Stacking of close-packed layers, with J₁, J₂, J₃, J₅ and K

An infinite stack of close-packed layers has each layer in position A, B or C, unlike the one below. Let σᵢ = +1 if the step to layer i is A→B, B→C or C→A, and −1 otherwise. The energy is the sum over i of w = −J₁σᵢ₋₁σᵢ − J₂σᵢ₋₂σᵢ − J₃σᵢ₋₃σᵢ − J₅σᵢ₋₅σᵢ − Kσᵢ₋₅σᵢ₋₃σᵢ₋₂σᵢ. Bound the least energy per layer, E₀, over all sequences, for (J₁, J₂, J₃, J₅, K) = (5, −5, 1, 1, −4), (−2, −5, −2, −1, −4) and (1, −2, 1, 1, 1).

Call a layer h if its two neighbours have the same position, and c otherwise. Then σ changes sign exactly at the h layers, so the letters fix every term. A sequence is a walk v → v′ on 16 states, the last four symbols, and w(x) is the cost of appending x. For any function u, u(v′) − u(v) telescopes, so E₀ ≥ min [w + u(v′) − u(v)] over all steps. Any cycle's mean cost is an upper bound, and the best u reaches the minimum mean cycle.

For (5, −5, 1, 1, −4), no step is cheaper than appending c to cchh, so E₀ ≥ −5 − 5 − 1 − 1 − 4 = −16. Let fₖ(v) = min [w + fₖ₋₁(v′)], with f₀ = 0, be the least cost of k steps from v.

v | w(c) | w(h) | f₁ | f₂ | f₃ | f₄ | f₅ | f₆
cccc | 2 | −2 | −2 | −14 | −20 | −26 | −30 | −34
ccch | −12 | 12 | −12 | −18 | −24 | −28 | −32 | −36
cchc | 6 | −6 | −6 | −12 | −16 | −20 | −24 | −28
cchh | −16 | 16 | −16 | −20 | −24 | −28 | −34 | −40
chcc | −4 | 4 | −4 | −8 | −12 | −22 | −28 | −34
chch | −6 | 6 | −6 | −10 | −14 | −18 | −22 | −32
chhc | −4 | 4 | −4 | −8 | −12 | −18 | −24 | −28
chhh | −6 | 6 | −6 | −12 | −24 | −28 | −32 | −36
hccc | −4 | 4 | −4 | −8 | −18 | −24 | −30 | −34
hcch | −6 | 6 | −6 | −12 | −18 | −22 | −26 | −30
hchc | −4 | 4 | −4 | −8 | −12 | −16 | −26 | −32
hchh | −6 | 6 | −6 | −10 | −14 | −18 | −24 | −30
hhcc | 2 | −2 | −2 | −8 | −14 | −20 | −24 | −28
hhch | −12 | 12 | −12 | −16 | −20 | −24 | −28 | −38
hhhc | 6 | −6 | −6 | −18 | −22 | −26 | −30 | −34
hhhh | −16 | 16 | −16 | −22 | −34 | −38 | −42 | −46

Cutting the walk into free pieces of k steps gives E₀ ≥ min fₖ/k = −16, −11, −34/3, −19/2, −42/5, −23/3. Karp's algorithm finds the cycle (cccchch) = 7H, which gives E₀ ≤ −38/7, leaving gaps of 49%, 26%, 28%, 19%, 14%, 10%. Gaps are relative to the full range of the energy per layer, from the minimum to the maximum mean cycle, 150/7. Take u = min [fₖ + (38/7)k] over k = 0 to 6. Then no excess Δ = w + u(v′) − u(v) + 38/7 is negative:

v | u | Δ(c) | Δ(h)
cccc | −30/7 | 52/7 | 0
ccch | −54/7 | 0 | 102/7
cchc | −8/7 | 78/7 | 0
cchh | −74/7 | 0 | 170/7
chcc | −10/7 | 0 | 64/7
chch | −4/7 | 0 | 80/7
chhc | 0 | 10/7 | 20/7
chhh | −54/7 | 0 | 10/7
hccc | −20/7 | 0 | 32/7
hcch | −12/7 | 0 | 18/7
hchc | 0 | 0 | 62/7
hchh | −4/7 | 0 | 30/7
hhcc | 0 | 32/7 | 12/7
hhch | −46/7 | 0 | 164/7
hhhc | −50/7 | 130/7 | 0
hhhh | −124/7 | 0 | 150/7

Δ vanishes along chch → hchc → chcc → hccc → cccc → ccch → cchc → chch, which repeats (cccchch), the polytype 7H with layers ABCABCB, so E₀ = (J₂ + J₃ + J₅ + 5K − 3J₁)/7 = −38/7. No other cycle ties. A cheapest fault, …(cccchch) ccchch (cccchch)…, pays 32/7 on hccc → ccch. Now vary J₃ alone. As E₀ is concave, certificates at the crossings and limits (not shown) prove the whole table.

a ground state | E₀ | range
(cch) = 6H | (1 + 3J₃)/3 | J₃ ≤ −34/3
(cchch) = 15R | (3J₃ − 21)/5 | −34/3 ≤ J₃ ≤ −3
(cccchch) = 7H | (J₃ − 39)/7 | −3 ≤ J₃ ≤ 31/6
(cccchchhch) = 30R | (−19 − J₃)/5 | 31/6 ≤ J₃ ≤ 17/2
(c) = 3C | 3 − J₃ | J₃ ≥ 17/2

For (−2, −5, −2, −1, −4), no step is cheaper than appending h to cccc, so E₀ ≥ −2 − 5 − 2 − 1 − 4 = −14.

v | w(c) | w(h) | f₁ | f₂ | f₃ | f₄ | f₅ | f₆ | f₇ | f₈ | f₉ | f₁₀ | f₁₁
cccc | 14 | −14 | −14 | −24 | −32 | −32 | −34 | −36 | −42 | −50 | −58 | −60 | −60
ccch | −10 | 10 | −10 | −18 | −18 | −20 | −22 | −28 | −36 | −44 | −46 | −46 | −48
cchc | 8 | −8 | −8 | −8 | −10 | −12 | −18 | −26 | −34 | −36 | −36 | −38 | −44
cchh | −4 | 4 | −4 | −6 | −16 | −18 | −24 | −24 | −32 | −34 | −40 | −44 | −50
chcc | 4 | −4 | −4 | −4 | −12 | −18 | −24 | −24 | −28 | −30 | −38 | −44 | −50
chch | 0 | 0 | 0 | −2 | −4 | −10 | −18 | −26 | −28 | −28 | −30 | −36 | −42
chhc | 2 | −2 | −2 | −12 | −14 | −20 | −20 | −28 | −30 | −36 | −40 | −46 | −48
chhh | 2 | −2 | −2 | −6 | −16 | −24 | −26 | −26 | −28 | −34 | −40 | −46 | −52
hccc | 4 | −4 | −4 | −14 | −22 | −28 | −28 | −30 | −32 | −40 | −48 | −54 | −56
hcch | 0 | 0 | 0 | −8 | −8 | −16 | −18 | −24 | −26 | −34 | −36 | −40 | −44
hchc | 2 | −2 | −2 | −2 | −4 | −10 | −16 | −22 | −28 | −30 | −30 | −36 | −42
hchh | 2 | −2 | −2 | −4 | −10 | −18 | −26 | −28 | −28 | −30 | −36 | −42 | −48
hhcc | 14 | −14 | −14 | −14 | −22 | −22 | −30 | −32 | −38 | −40 | −48 | −50 | −54
hhch | −10 | 10 | −10 | −12 | −12 | −14 | −20 | −26 | −32 | −38 | −40 | −40 | −46
hhhc | 8 | −8 | −8 | −18 | −20 | −20 | −22 | −28 | −34 | −40 | −46 | −48 | −48
hhhh | −4 | 4 | −4 | −12 | −22 | −24 | −24 | −26 | −32 | −38 | −44 | −50 | −52

So E₀ ≥ min fₖ/k = −14, −12, −32/3, −8, −34/5, −6, −6, −25/4, −58/9, −6, −60/11. Karp's algorithm finds the cycle (cchh) = 12R, which gives E₀ ≤ −4, leaving gaps of 56%, 44%, 37%, 22%, 16%, 11%, 11%, 13%, 14%, 11%, 8.1%. Gaps are relative to the full range, 18. Take u = min [fₖ + 4k] over k = 0 to 11. Then no excess Δ = w + u(v′) − u(v) + 4 is negative:

v | u | Δ(c) | Δ(h)
cccc | −22 | 18 | 0
ccch | −12 | 0 | 20
cchc | −6 | 12 | 0
cchh | −6 | 0 | 6
chcc | −6 | 0 | 4
chch | −2 | 6 | 0
chhc | −6 | 0 | 2
chhh | −8 | 4 | 0
hccc | −14 | 0 | 2
hcch | −2 | 0 | 0
hchc | 0 | 0 | 0
hchh | −6 | 6 | 0
hhcc | −12 | 16 | 0
hhch | −6 | 0 | 14
hhhc | −10 | 10 | 0
hhhh | −10 | 0 | 8

Δ vanishes along cchh → chhc → hhcc → hcch → cchh, which repeats (cchh), the polytype 12R with layers ABCACABCBCAB, so E₀ = K = −4. Other cycles, such as (chchhhh) = 14H and (cccchchhhhch) = 36R, have no excess either. In all, 17 steps on 16 states lie on such cycles. The largest eigenvalue of their adjacency matrix is the root 1.0777 of x¹² − x⁵ − 1, whose logarithm, 0.075, is the residual entropy per layer. Now vary J₃ alone.

a ground state | E₀ | range
(cch) = 6H | (10 + 3J₃)/3 | J₃ ≤ −31/3
(cchch) = 15R | (3J₃ − 4)/5 | −31/3 ≤ J₃ ≤ −6
(cchchhhhch) = 10H | (J₃ − 16)/5 | −6 ≤ J₃ ≤ −4
(cchh) = 12R | −4 | −4 ≤ J₃ ≤ −2
(chchhhh) = 14H | (−30 − J₃)/7 | −2 ≤ J₃ ≤ 3/2
(chchh) = 10H | (−18 − 3J₃)/5 | 3/2 ≤ J₃ ≤ 37/3
(chh) = 9R | (4 − 3J₃)/3 | J₃ ≥ 37/3

For (1, −2, 1, 1, 1), no step is cheaper than appending c to cchh, so E₀ ≥ −1 − 2 − 1 − 1 + 1 = −4.

v | w(c) | w(h) | f₁ | f₂ | f₃ | f₄
cccc | −2 | 2 | −2 | −4 | −6 | −8
ccch | 0 | 0 | 0 | −4 | −6 | −8
cchc | 2 | −2 | −2 | −6 | −8 | −12
cchh | −4 | 4 | −4 | −6 | −6 | −10
chcc | 2 | −2 | −2 | −6 | −8 | −12
chch | −4 | 4 | −4 | −6 | −10 | −12
chhc | 2 | −2 | −2 | −2 | −6 | −8
chhh | −4 | 4 | −4 | −6 | −6 | −10
hccc | 2 | −2 | −2 | −2 | −6 | −8
hcch | −4 | 4 | −4 | −6 | −10 | −12
hchc | 2 | −2 | −2 | −6 | −8 | −12
hchh | −4 | 4 | −4 | −6 | −6 | −10
hhcc | −2 | 2 | −2 | −4 | −4 | −8
hhch | 0 | 0 | 0 | −4 | −6 | −8
hhhc | 2 | −2 | −2 | −2 | −6 | −8
hhhh | −4 | 4 | −4 | −6 | −6 | −10

So E₀ ≥ min fₖ/k = −4, −3, −10/3, −3. Karp's algorithm finds the cycle (ch) = 4H, which gives E₀ ≤ −3, leaving gaps of 14%, 0, 4.8%, 0. Gaps are relative to the full range, 7. Take u = min [fₖ + 3k] over k = 0 to 4. Then no excess Δ = w + u(v′) − u(v) + 3 is negative:

v | u | Δ(c) | Δ(h)
cccc | 0 | 1 | 5
ccch | 0 | 3 | 2
cchc | 0 | 5 | 0
cchh | −1 | 0 | 7
chcc | 0 | 5 | 0
chch | −1 | 0 | 7
chhc | 0 | 5 | 1
chhh | −1 | 0 | 7
hccc | 0 | 5 | 1
hcch | −1 | 0 | 7
hchc | 0 | 5 | 0
hchh | −1 | 0 | 7
hhcc | 0 | 1 | 4
hhch | 0 | 3 | 2
hhhc | 0 | 5 | 1
hhhh | −1 | 0 | 7

Δ vanishes along chch → hchc → chch, which repeats (ch), the polytype 4H with layers ABCB, so E₀ = J₂ − K = −3. No other cycle ties. A cheapest fault, …(ch) cchch (ch)…, pays 5 on hchc → chcc. Now vary K alone.

a ground state | E₀ | range
(cchh) = 12R | K | K ≤ −3/2
(cchch) = 15R | (−9 − K)/5 | −3/2 ≤ K ≤ −1/4
(ch) = 4H | −2 − K | K ≥ −1/4